Weighted Anderson clusters for a spin-½ Heisenberg strip with four sites, one triangle and one pentagon per cell

Each cell n ∈ ℤ has spins aₙ, bₙ, cₙ and dₙ of length ½ (ħ = 1), and

H = Σₙ [aₙ·bₙ + aₙ·cₙ + bₙ·cₙ + bₙ·dₙ + cₙ·bₙ₊₁ + dₙ·aₙ₊₁].

Bound the ground-state energy per cell, e, by sharing each coupling among its copies in a finite cluster, equally and then optimally.

Gaps come from the printed, rounded bounds.

If the translates of K add up to H, then e is at least K's lowest level. All bounds are verified and rounded outwards. On the consecutive sites b₁, c₁, d₁, a₂, b₂, c₂ (written b₁…c₂), equal shares give

K = a₂·b₂ + a₂·c₂ + (1/2) (b₁·c₁ + b₂·c₂) + b₁·d₁ + c₁·b₂ + d₁·a₂.

The sectors of K begin at −2.4084 for total spin 0 (5 multiplets), −1.818 for 1 (9), −0.661 for 2 (5) and 1.5 for 3 (1). So e ≥ −2.409.

The lowest multiplet has ⟨b₁·c₁⟩ = −0.07 and ⟨b₂·c₂⟩ = 0.04. To first order, moving part of a positive coupling to a copy with a higher mean raises the level. Optimizing and rounding gives

K = a₂·b₂ + a₂·c₂ + b₂·c₂ + b₁·d₁ + c₁·b₂ + d₁·a₂.

The sectors of K begin at −2.3835 for total spin 0, −2.015 for 1, −0.696 for 2 and 1.5 for 3. The lowest is a root of 16λ⁴ + 48λ³ + 16λ² − 20λ − 5. So e ≥ −2.384.

Matrix-product states of bond dimension χ give e ≤ −1.611 (χ = 2), −1.799 (χ = 4), −1.836 (χ = 8), −1.855 (χ = 16), −1.858 (χ = 32) and −1.859 (χ = 48). For 12 of the 31 clusters tried, picked by their results, the table has the lower bound with equal shares, that level's total spin, and the bound with optimized shares. A gap is the distance to −1.859 as a fraction of |e| ≈ 1.859.

cluster | spins | states | equal shares | total spin | gap | optimized | gap | time
c₁…d₂ | 6 | 64 | −2.129 | 1 | 15% | −2.129 | 15% | 0.01 s
b₁…d₂ | 7 | 128 | −2.172 | ½ | 17% | −2.098 | 13% | 0.03 s
a₁…d₂ | 8 | 256 | −2.107 | 1 | 13% | −2.061 | 11% | 0.05 s
c₁…c₃ | 9 | 512 | −2.107 | ½ | 13% | −1.981 | 6.6% | 0.1 s
a₁…b₃ | 10 | 1024 | −2.083 | 0 | 12% | −1.970 | 6.0% | 0.1 s
b₁…c₃ | 10 | 1024 | −2.050 | 0 | 10% | −1.967 | 5.8% | 0.1 s
c₁…d₃ | 10 | 1024 | −2.039 | 1 | 9.7% | −1.963 | 5.6% | 0.1 s
d₁…a₄ | 10 | 1024 | −2.194 | 0 | 18% | −1.997 | 7.4% | 0.1 s
a₁…c₃ | 11 | 2048 | −2.068 | ½ | 11% | −1.943 | 4.5% | 0.2 s
d₁…c₄ | 12 | 4096 | −2.058 | 0 | 11% | −1.930 | 3.8% | 0.3 s
c₁…c₄ | 13 | 8192 | −2.008 | ½ | 8.0% | −1.923 | 3.4% | 0.4 s
c₁…d₄ | 14 | 16384 | −1.994 | 1 | 7.3% | −1.917 | 3.1% | 1 s

So −1.917 ≤ e ≤ −1.859. The lower bound comes from the row c₁…d₄, whose shares are listed below. Optimized, c₁…c₃ already beats the −1.994 of 14 spins with equal shares. The cluster d₁…a₄, which cuts b₁·d₁, c₁·b₂ on the left and a₄·b₄, a₄·c₄, c₃·b₄ on the right, leaves an optimized gap of 0.138, which is 1.3 times the 0.104 of c₁…d₃, which cuts a₁·c₁, b₁·c₁, b₁·d₁ on the left and c₃·b₄, d₃·a₄ on the right.

On c₁…d₄, the rounded shares below, listed from left to right, prove e ≥ −1.917. At the optimum, some state of the lowest level gives all copies of a term one mean. The means are uncertified.

term | copies' means at equal shares | new shares | common mean at the optimum | trial state
aₙ·bₙ | −0.11, −0.01, 0.03 | 0.2, 0.5, 0.3 | −0.052 | −0.052
aₙ·cₙ | −0.20, −0.30, −0.45 | 0.31, 0.48, 0.21 | −0.334 | −0.301
bₙ·cₙ | −0.17, −0.24, −0.22 | 0.35, 0.51, 0.14 | −0.164 | −0.164
bₙ·dₙ | −0.27, −0.35, −0.55 | 0.34, 0.56, 0.1 | −0.361 | −0.323
cₙ·bₙ₊₁ | −0.59, −0.47, −0.34 | 0.13, 0.55, 0.32 | −0.470 | −0.472
dₙ·aₙ₊₁ | −0.67, −0.58, −0.49 | 0.08, 0.46, 0.46 | −0.534 | −0.548

Periodic rings have the uncertified energies per cell −2.0610 for 2 cells (below [−1.917, −1.859]), −1.9035 for 3 (inside) and −1.8992 for 4 (inside).

With coupling J on dₙ·aₙ₊₁, the cluster b₁…c₂ has these rounded best shares. The upper bounds use χ ≤ 16.

J | equal-share bound | shares of bₙ·cₙ | e ≥ | e ≤
0.25 | −2.313 | 0, 1 | −2.257 | −1.641
0.5 | −2.326 | 0, 1 | −2.280 | −1.671
1.5 | −2.579 | 0, 1 | −2.570 | −2.171
2 | −2.824 | 0.25, 0.75 | −2.822 | −2.514